Two-sided bounds on the four lowest S levels of charges −2, −3, +4 with masses 10, 1, ∞

Particles 1, 2 and 3 have charges −2, −3, +4 and masses 10, 1, ∞, and move in continuous space. With ħ = 1,
H = p₁²/20 + p₂²/2 − 8/r₁ − 12/r₂ + 6/r₁₂,
where r₁ and r₂ are measured from particle 3.
The S sector has L = 0 and even parity. Its continuum starts at E∞ = −320, the 1s energy of the pair (1, 3). Enclose its lowest levels E₁ ≤ E₂ ≤ E₃ ≤ E₄, relative to the binding energies Bₖ = E∞ − Eₖ.

Bounds and the final ranges are rounded outwards (lower ends down, upper ends up). Gaps, shortfalls and percentages in the text come from the printed numbers, unless stated otherwise.

Dropping the repulsion. Removing the positive term 6/r₁₂ lowers every level and leaves the hydrogenic energies −320/n₁² − 72/n₂², of which those with both particles above 1s lie in the continuum. So E₁ ≥ −392.000 (1s1s), E₂ ≥ −338.000 (1s2s), E₃ ≥ −328.000 (1s3s), E₄ ≥ −324.500 (1s4s) and E₅ ≥ −322.880 (1s5s). Particle 1's orbital is named first. The radial functions begin 1s ∝ exp(−80r₁), 1s ∝ exp(−12r₂), 2s ∝ (1 − 6r₂) exp(−6r₂), 3s ∝ (1 − 8r₂ + (32/3)r₂²) exp(−4r₂) and 4s ∝ (1 − 9r₂ + 18r₂² − 9r₂³) exp(−3r₂).

Bazley's projection. Part of the repulsion can be put back: summed over the lowest j of these states, Cauchy–Schwarz gives 1/r₁₂ ≥ Σ |m⟩(D⁻¹)ₘₙ⟨n| with Dₘₙ = ⟨m|r₁₂|n⟩. For 1s1s, 1s2s, 1s3s and 1s4s,
D ≈ [0.127, −0.0462, −0.0201, −0.0122; −0.0462, 0.500, −0.154, −0.0654; −0.0201, −0.154, 1.13, −0.317; −0.0122, −0.0654, −0.317, 2.00],
6D⁻¹ ≈ [49.5, 5.23, 1.81, 0.759; 5.23, 13.2, 2.12, 0.801; 1.81, 2.12, 5.92, 1.02; 0.759, 0.801, 1.02, 3.19],
whose diagonal keeps 71%, 75%, 75% and 72% of their mean repulsions 69.7, 17.7, 7.92 and 4.46. Adding such a matrix, unrounded, to the j energies and diagonalizing gives the bounds below, for some of the j tried. States left out keep their energies, and are named in brackets where they set a bound.
j | up to | E₁ ≥ | E₂ ≥ | E₃ ≥ | E₄ ≥ | E₅ ≥
1 | 1s1s | −344.693 | −338.000 (1s2s) | −328.000 (1s3s) | −324.500 (1s4s) | −322.880 (1s5s)
2 | 1s2s | −344.148 | −328.000 (1s3s) | −324.500 (1s4s) | −324.495 | −322.880 (1s5s)
4 | 1s4s | −343.936 | −325.286 | −322.880 (1s5s) | −322.222 | −322.000 (1s6s)
5 | 1s5s | −343.905 | −325.283 | −322.228 | −322.000 (1s6s) | −321.470 (1s7s)
6 | 1s6s | −343.887 | −325.282 | −322.228 | −321.470 (1s7s) | −321.220
7 | 1s7s | −343.876 | −325.280 | −322.228 | −321.220 | −321.125 (1s8s)
8 | 1s8s | −343.868 | −325.279 | −322.228 | −321.220 | −320.889 (1s9s)
9 | 1s9s | −343.863 | −325.278 | −322.228 | −321.220 | −320.768
16 | 1s16s | −343.848 | −325.277 | −322.227 | −321.220 | −320.768

Temple and Lehmann. Take the bound on E₅ as ρ = −320.768. No level lies between E₄ and ρ, so (H − E₄)(H + 320.768) ≥ 0. Any ψ with ⟨H⟩ < −320.768 and variance σ² then gives E₄ ≥ ⟨H⟩ − σ²/(−320.768 − ⟨H⟩). Temple's bound uses the fourth Rayleigh–Ritz function, and Lehmann's the function that maximizes the right-hand side, among
ψ = P(Ω) exp(−80r₁ − 1.5r₂) + P(Ω − 1) exp(−80r₁ − 8.6r₂) + P(Ω − 2) exp(−80r₁ − 49r₂),
where each P(n) is any polynomial of degree n in r₁, r₂, r₁₂ (absent for n < 0). For φ = exp(−80r₁ − 1.5r₂), with θᵢ the angle at particle i,
Hφ/φ ≈ −321.125 − 10.5/r₂ + 6/r₁₂,
[H, r₁₂]φ/φ ≈ −1.1/r₁₂ + 8 cos θ₁ + 1.5 cos θ₂,
so a factor 1 + 5.45r₁₂ cancels φ's pole at r₁₂ = 0. The table gives the Ritz upper bound, that function's variance, the two lower bounds, and the gap from Lehmann to Ritz.
Ω | terms | Ritz | σ² | Temple | Lehmann | gap/B₄ | seconds
1 | 5 | −3.3 | 35600 | – | – | – | 0.01
2 | 15 | −320.0 | 327 | – | – | – | 0.02
3 | 34 | −321.132 | 0.424 | −322.3 | −321.36 | 0.20 | 0.03
4 | 65 | −321.132 | 0.0403 | −321.25 | −321.164 | 0.028 | 0.1
5 | 111 | −321.1324 | 0.00415 | −321.144 | −321.1374 | 0.0044 | 0.4
6 | 175 | −321.13249 | 7.93e-4 | −321.1347 | −321.1337 | 0.0011 | 1
7 | 260 | −321.13249 | 2.70e-4 | −321.13324 | −321.13287 | 3.4e-4 | 3
Up to Ω = 2 the Ritz value exceeds −320.768, so no lower bound is given. Interval arithmetic certifies −321.13287 ≤ E₄ ≤ −321.13249, and the upper bound gives the scale B₄ ≈ 1.132.

A certificate of 11 terms:
ψ = (1 − 3.68r₂ + 3.65r₂² − 2.91r₂²r₁₂ + 2.89r₂r₁₂² − 0.955r₁₂³) exp(−80r₁ − 1.5r₂) + (−0.593 − 4.28r₂ + 1.61r₁₂ − 3.13r₁₂²) exp(−80r₁ − 8.6r₂) + (0.588r₁₂) exp(−80r₁ − 49r₂)
has ⟨H⟩ ≈ −321.192 and σ² ≈ 0.128. Subtracting 0.128/0.424 gives E₄ ≥ −321.50, which is 0.32 B₄ short of the upper bound. Refitting without each term in turn, with unrounded coefficients, multiplies the shortfall by 1.9, 2.0, 2.3, 1.8, 1.3, 1.1, 1.7, 1.7, 1.4, 1.3, 1.1. With so few terms the bound is still weaker than Bazley's −321.220.

Lehmann's bound on E₄ at Ω = 5, with other proved values of ρ, each rounded down, and its shortfall from the upper bound −321.13249:
level that ρ bounds, and how | ρ | E₄ ≥ | shortfall/B₄
E₅, Bazley, j = 7 | −321.125 | −321.38 | 0.22
E₅, as above | −320.768 | −321.1374 | 0.0043
Lehmann's method can also skip a level. Bazley gives E₆ ≥ −320.528, and if (H − E)(H + 320.528) is negative on a two-dimensional space, then two levels lie in between, so E₄ > E. At Ω = 5 that gives E₄ ≥ −321.1356, and cuts the shortfall from 0.0043 to 0.0027 B₄.

Level 3. The lower bound on E₄, rounded down, now serves as ρ = −321.133, with
ψ = P(Ω) exp(−80r₁ − 1.5r₂) + P(Ω − 1) exp(−80r₁ − 8.6r₂) + P(Ω − 2) exp(−80r₁ − 49r₂). Its first term has Hφ/φ ≈ −321.125 − 10.5/r₂ + 6/r₁₂.
Ω | terms | Ritz | σ² | Temple | Lehmann | gap/B₃ | seconds
1 | 5 | −319.4 | 659 | – | – | – | 0.01
2 | 15 | −321.93 | 18.1 | −345 | −322.39 | 0.23 | 0.02
3 | 34 | −322.012 | 3.78 | −326.4 | −322.031 | 0.0094 | 0.04
4 | 65 | −322.0176 | 0.152 | −322.19 | −322.0197 | 0.0010 | 0.1
5 | 111 | −322.01780 | 0.0135 | −322.034 | −322.01880 | 5.0e-4 | 0.5
6 | 175 | −322.01780 | 0.00192 | −322.0200 | −322.01839 | 2.9e-4 | 1
7 | 260 | −322.017807 | 6.40e-4 | −322.01854 | −322.01810 | 1.5e-4 | 3
Up to Ω = 1 the Ritz value exceeds −321.133, so no lower bound is given. At Ω = 2, by the unrounded values, Lehmann gives up about 0.065 in ⟨H⟩ to cut σ² from 18.1 to 0.382. So −322.01810 ≤ E₃ ≤ −322.017807, and the upper bound gives the scale B₃ ≈ 2.018.

A certificate of 10 terms:
ψ = (1 − 3.1r₂ + 3.31r₂² − 1.08r₂³ − 0.000183r₁₂³) exp(−80r₁ − 1.5r₂) + (−1.02 − 3.59r₂ − 9.75r₂²) exp(−80r₁ − 8.6r₂) + (0.0202 + 0.445r₂) exp(−80r₁ − 49r₂)
has ⟨H⟩ ≈ −321.4235 and σ² ≈ 0.1763. Subtracting 0.1763/0.2905 gives E₃ ≥ −322.031, which is 0.0065 B₃ short of the upper bound. Refitted without each term in turn, the shortfall grows by factors of 4.9, 7.4, 14, 29, 1.0, 4.7, 4.2, 2.1, 1.2, 1.1.

Where the slack in E₃ is. By quadrature, each range of the larger distance holds these shares of the Ritz function's probability and variance:
max(r₁, r₂) | probability at Ω = 5 | σ² at Ω = 2 | σ² at Ω = 5
below 0.006 | < 0.1% | 6.0% | 4.3%
0.006 to 0.1 | 0.5% | 86.4% | 87.8%
0.1 to 2 | 34.4% | 7.3% | 7.6%
2 to 6 | 65.1% | 0.3% | 0.3%
above 6 | < 0.1% | < 0.1% | < 0.1%

Level 2. The lower bound on E₃, rounded down, now serves as ρ = −322.02, with
ψ = P(Ω) exp(−80r₁ − 5.1r₂) + P(Ω − 1) exp(−80r₁ − 23r₂) + P(Ω − 2) exp(−80r₁ − 110r₂). Its first term has Hφ/φ ≈ −333.005 − 6.9/r₂ + 6/r₁₂.
Ω | terms | Ritz | σ² | Temple | Lehmann | gap/B₂ | seconds
1 | 5 | −321.1 | 952 | – | – | – | 0.01
2 | 15 | −324.2 | 195.5 | −414 | −326.7 | 0.55 | 0.02
3 | 34 | −324.51 | 40.3 | −341 | −324.69 | 0.039 | 0.04
4 | 65 | −324.556 | 6.08 | −327.0 | −324.573 | 0.0037 | 0.1
5 | 111 | −324.5601 | 0.643 | −324.82 | −324.5633 | 7.0e-4 | 0.5
6 | 175 | −324.56042 | 0.0565 | −324.583 | −324.56125 | 1.8e-4 | 2
7 | 260 | −324.56044 | 0.00515 | −324.5625 | −324.56073 | 6.4e-5 | 4
Up to Ω = 1 the Ritz value exceeds −322.02, so no lower bound is given. At Ω = 2, by the unrounded values, Lehmann gives up about 0.12 in ⟨H⟩ to cut σ² from 195.5 to 5.27. So −324.56073 ≤ E₂ ≤ −324.56044, and the upper bound gives the scale B₂ ≈ 4.560.

A certificate of 9 terms:
ψ = (1 − 1.8r₂ + 0.0083r₁r₁₂ − 13r₂³) exp(−80r₁ − 5.1r₂) + (−5.4r₂ + 5.4r₁₂ − 33r₂² + 64r₂r₁₂ − 25r₁₂²) exp(−80r₁ − 23r₂)
has ⟨H⟩ ≈ −324.429 and σ² ≈ 1.58. Subtracting 1.58/2.409 gives E₂ ≥ −325.09, which is 0.12 B₂ short of the upper bound. Refitted without each term in turn, the shortfall grows by factors of 12, 5.2, 1.0, 28, 8.5, 9.3, 1.7, 2.6, 1.7.

Uncertified moments of three trial functions for E₂, where a cusp is the mean logarithmic slope of ψ at contact:
function | Ritz, Ω = 2 | Lehmann, Ω = 2 | Ritz, Ω = 7
⟨r₁⟩ | 0.01876 | 0.01876 | 0.01876
⟨r₂⟩ | 0.8079 | 0.7617 | 0.9868
⟨r₁₂⟩ | 0.8083 | 0.7621 | 0.9871
⟨1/r₁₂⟩ | 1.844 | 2.016 | 1.514
cusp in r₁ (Kato's value: −80) | −80.00 | −80.00 | −80.00
cusp in r₂ (Kato's value: −12) | −30.88 | −12.33 | −11.81
cusp in r₁₂ (Kato's value: 5.455) | 5.09 | 4.93 | 5.41

Level 1. The lower bound on E₂, rounded down, now serves as ρ = −324.6, with
ψ = P(Ω) exp(−80r₁ − 10r₂) + P(Ω − 1) exp(−80r₁ − 33r₂) + P(Ω − 2) exp(−80r₁ − 110r₂). Its first term has Hφ/φ ≈ −370 − 2/r₂ + 6/r₁₂.
Ω | terms | Ritz | σ² | Temple | Lehmann | gap/B₁ | seconds
0 | 1 | −331.399 | 1846 | −603 | −603 | 15 | 0.01
1 | 5 | −337.989 | 266 | −358 | −345.0 | 0.38 | 0.01
2 | 15 | −338.467 | 57.4 | −342.7 | −338.91 | 0.024 | 0.03
3 | 34 | −338.494 | 5.10 | −338.87 | −338.535 | 0.0022 | 0.07
4 | 65 | −338.4956 | 0.333 | −338.520 | −338.5023 | 3.6e-4 | 0.2
5 | 111 | −338.495714 | 0.0568 | −338.4999 | −338.4975 | 9.7e-5 | 0.6
6 | 175 | −338.495717 | 0.0191 | −338.4971 | −338.49636 | 3.5e-5 | 2
7 | 260 | −338.495718 | 0.00790 | −338.49629 | −338.49599 | 1.5e-5 | 4
At Ω = 2, by the unrounded values, Lehmann gives up about 0.031 in ⟨H⟩ to cut σ² from 57.4 to 6.43. So −338.49599 ≤ E₁ ≤ −338.495718, and the upper bound gives the scale B₁ ≈ 18.50.

A certificate of 8 terms:
ψ = (1 + 10r₂ − 69r₁r₂ + 69r₁r₁₂) exp(−80r₁ − 10r₂) + (0.6 + 7.7r₁₂ + 160r₂r₁₂ − 64r₁₂²) exp(−80r₁ − 33r₂)
has ⟨H⟩ ≈ −337.94 and σ² ≈ 22.0. Subtracting 22.0/13.34 gives E₁ ≥ −339.6, which is 0.060 B₁ short of the upper bound. Refitted without each term in turn, the shortfall grows by factors of 18, 110, 2.2, 2.2, 14, 8.8, 3.4, 1.9.

What mattered for E₁. With the space at Ω = 5 restricted in one way at a time, the unrounded bounds lie this far from the unrounded Ritz value at Ω = 7, in units of B₁:
restriction | terms | Ritz above | Lehmann below
full space | 111 | 2.3e-7 | 9.6e-5
without exp(−80r₁ − 33r₂) | 76 | 5.0e-6 | 9.7e-4
without exp(−80r₁ − 110r₂) | 91 | 3.1e-7 | 1.1e-4
no r₁₂ in P | 46 | 0.0060 | 0.18
even powers of r₁₂ in P | 69 | 3.8e-4 | 0.15
P linear in r₁₂ | 77 | 3.5e-5 | 0.015
P quadratic in r₁₂ | 96 | 6.3e-7 | 4.0e-4
exact cusps for each exponential | 69 | 1.8e-6 | 3.6e-4

Bazley's slack. At j = 16, with an eigenvector of about 0.962 1s1s − 0.26 1s2s − 0.060 1s3s − 0.028 1s4s + …, the bound E₁ ≥ −343.848 falls short of the best upper bound by 0.29 B₁. By the unrounded bounds, adding the single state 2s2s recovers 0.0017% of the shortfall, 2p2p 0.26%, 2p3p 0.024% and 3p2p 0.041%. Adding 2s3s or 3s2s recovers under 0.001%. These gains needn't add, and these states together recover 0.38%.

What follows. Far out, particle 2 feels −6/r, so B = 18/ν² defines an effective quantum number ν. The last 3 columns show how far each lower bound falls short of the best upper one, divided by that level's scale.
k | Bₖ | ν | no repulsion | Bazley | Lehmann
1 | 18.495718 to 18.495990 | 0.986 to 0.987 | 2.9 | 0.29 | 1.5e-5
2 | 4.56044 to 4.56073 | 1.986 to 1.987 | 2.9 | 0.16 | 6.4e-5
3 | 2.017807 to 2.018100 | 2.986 to 2.987 | 3.0 | 0.10 | 1.5e-4
4 | 1.13249 to 1.13287 | 3.986 to 3.987 | 3.0 | 0.077 | 3.4e-4